Barta's rule for the Hubbard model on two triangles that share a side

The bonds ⟨ij⟩ are 1–2, 1–3, 2–3, 2–4, 3–4. N electrons hop with amplitude −t, and a doubly occupied site costs U. Does Barta's rule, that E₀ ≥ min Hψ/ψ for positive ψ, apply to the lowest level E₀ of the sector named? Enclose that level.
  (a) N = 6; t = 1; U = 2; Sᶻ = 0; even under the site swap (1 4)(2 3), even under the site swap (1 4) and odd under ↑ ↔ ↓
  (b) N = 6; t = 1; U = 4; Sᶻ = 0; even under the site swap (1 4)(2 3), even under the site swap (1 4) and odd under ↑ ↔ ↓
  (c) N = 6; t = 1; U = 6; Sᶻ = 0; even under the site swap (1 4)(2 3), even under the site swap (1 4) and odd under ↑ ↔ ↓

Bounds are rounded outwards (lower ones down, upper ones up). Percentages come from the rounded numbers as printed.

(a) Label an empty site 0 and a full one 2, and order the creation operators by site, ↑ before ↓. A symmetry relabels them, and reordering gives a sign. The amplitudes (with their weights) are ψ₁ on 2220 (2), ψ₂ on 22↑↓ (8), ψ₃ on 2202 (2), ψ₄ on 2↑↓2 (2), ψ₅ on ↑22↓ (2). The weight w counts the configurations that share an amplitude, up to a sign. H is symmetric for the squared norm Σ wψ², and ⟨H⟩ = Σ wψ(Hψ)/Σ wψ². Now
  (Hψ)₁ = 6ψ₁ − 4ψ₂
  (Hψ)₂ = −ψ₁ + 5ψ₂ − ψ₃ + ψ₄ + ψ₅
  (Hψ)₃ = −4ψ₂ + 6ψ₃ − 2ψ₄
  (Hψ)₄ = 4ψ₂ − 2ψ₃ + 4ψ₄
  (Hψ)₅ = 4ψ₂ + 4ψ₅
The rule needs every off-diagonal element of H to be negative or zero. Around ψ₃ → ψ₂ → ψ₄ → ψ₃ the elements are −4, 1, −2. An odd number are positive, and changing the signs of amplitudes keeps the elements' product. So they cannot all be made negative, and the rule does not apply.

For an upper bound, ψ = (−4, −5, −2, 6, 7) has Hψ = (−4, −6, −4, 8, 8) and ⟨H⟩ = (32 + 240 + 16 + 96 + 112)/(32 + 200 + 8 + 72 + 98) = 248/205 ≤ 1.2098. Yet (2, 1, 2, 1, 1) goes to (8, 3, 6, 4, 8), from which the rule would give the false E₀ ≥ 3.

Making every off-diagonal element negative can only lower E₀, as replacing ψ by |ψ| shows, and then the rule holds. That matrix maps (5, 7, 9, 12, 8) to (2, 1, 2, 2, 4), so E₀ ≥ 1/7 ≥ 0.1428. Completing squares keeps the signs:
  ⟨ψ|H − 6/5|ψ⟩ = (4/15)(6ψ₁ − 5ψ₂)² + (4/35)(10ψ₂ + 7ψ₅)² + (4/35)(10ψ₂ − 5ψ₃ + 7ψ₄)² + (4/2415)(23ψ₂ − 60ψ₃)² + (628/805)ψ₃² ≥ 0,
so E₀ ≥ 6/5.

Hence 1.2 ≤ E₀ ≤ 1.2098, a gap of 0.35% of the trial energy's depth below the best unsymmetrized configuration (at 4). Numerically (uncertified) E₀ ≈ 1.20613, so the lower bound has 63% of the slack.

(b) Now
  (Hψ)₁ = 12ψ₁ − 4ψ₂
  (Hψ)₂ = −ψ₁ + 9ψ₂ − ψ₃ + ψ₄ + ψ₅
  (Hψ)₃ = −4ψ₂ + 12ψ₃ − 2ψ₄
  (Hψ)₄ = 4ψ₂ − 2ψ₃ + 8ψ₄
  (Hψ)₅ = 4ψ₂ + 8ψ₅
Around ψ₃ → ψ₂ → ψ₄ → ψ₃ the elements are −4, 1, −2, so again the rule does not apply.

For an upper bound, ψ = (−3, −5, −1, 7, 8) has Hψ = (−16, −26, −6, 38, 44) and ⟨H⟩ = (96 + 1040 + 12 + 532 + 704)/(18 + 200 + 2 + 98 + 128) = 1192/223 ≤ 5.3453. Yet (1, 1, 2, 1, 1) goes to (8, 8, 18, 8, 12), from which the rule would give the false E₀ ≥ 8.

With its off-diagonal elements made negative, H maps (4, 7, 7, 12, 8) to (20, 32, 32, 54, 36), so E₀ ≥ 9/2 = 4.5. Better,
  ⟨ψ|H − 16/3|ψ⟩ = (4/3)(3ψ₂ + 2ψ₅)² + (8/15)(5ψ₁ − 3ψ₂)² + (1/3)(6ψ₂ − 3ψ₃ + 4ψ₄)² + (1/30)(4ψ₂ − 15ψ₃)² + (17/6)ψ₃² ≥ 0,
so E₀ ≥ 16/3.

Hence 5.3333 ≤ E₀ ≤ 5.3453, a gap of 0.45% of the trial energy's depth below the best unsymmetrized configuration (at 8). Numerically E₀ ≈ 5.3419, so the lower bound has 72% of the slack.

(c) Now
  (Hψ)₁ = 18ψ₁ − 4ψ₂
  (Hψ)₂ = −ψ₁ + 13ψ₂ − ψ₃ + ψ₄ + ψ₅
  (Hψ)₃ = −4ψ₂ + 18ψ₃ − 2ψ₄
  (Hψ)₄ = 4ψ₂ − 2ψ₃ + 12ψ₄
  (Hψ)₅ = 4ψ₂ + 12ψ₅
Around ψ₃ → ψ₂ → ψ₄ → ψ₃ the elements are −4, 1, −2, so again the rule does not apply.

For an upper bound, ψ = (−3, −7, −1, 10, 11) has Hψ = (−26, −66, −10, 94, 104) and ⟨H⟩ = (156 + 3696 + 20 + 1880 + 2288)/(18 + 392 + 2 + 200 + 242) = 4020/427 ≤ 9.4146. Yet (2, 2, 2, 1, 3) goes to (28, 26, 26, 16, 44), from which the rule would give the false E₀ ≥ 13.

With its off-diagonal elements made negative, H maps (3, 7, 6, 12, 9) to (26, 61, 56, 104, 80), so E₀ ≥ 26/3 ≥ 8.6666. Better,
  ⟨ψ|H − 28/3|ψ⟩ = (4/3)(3ψ₂ + 2ψ₅)² + (4/39)(13ψ₁ − 6ψ₂)² + (1/3)(6ψ₂ − 3ψ₃ + 4ψ₄)² + (1/624)(32ψ₂ − 39ψ₃)² + (571/48)ψ₃² ≥ 0,
so E₀ ≥ 28/3.

Hence 9.3333 ≤ E₀ ≤ 9.4146, a gap of 3.1% of the trial energy's depth below the best unsymmetrized configuration (at 12). Numerically E₀ ≈ 9.4128, so the lower bound has 98% of the slack.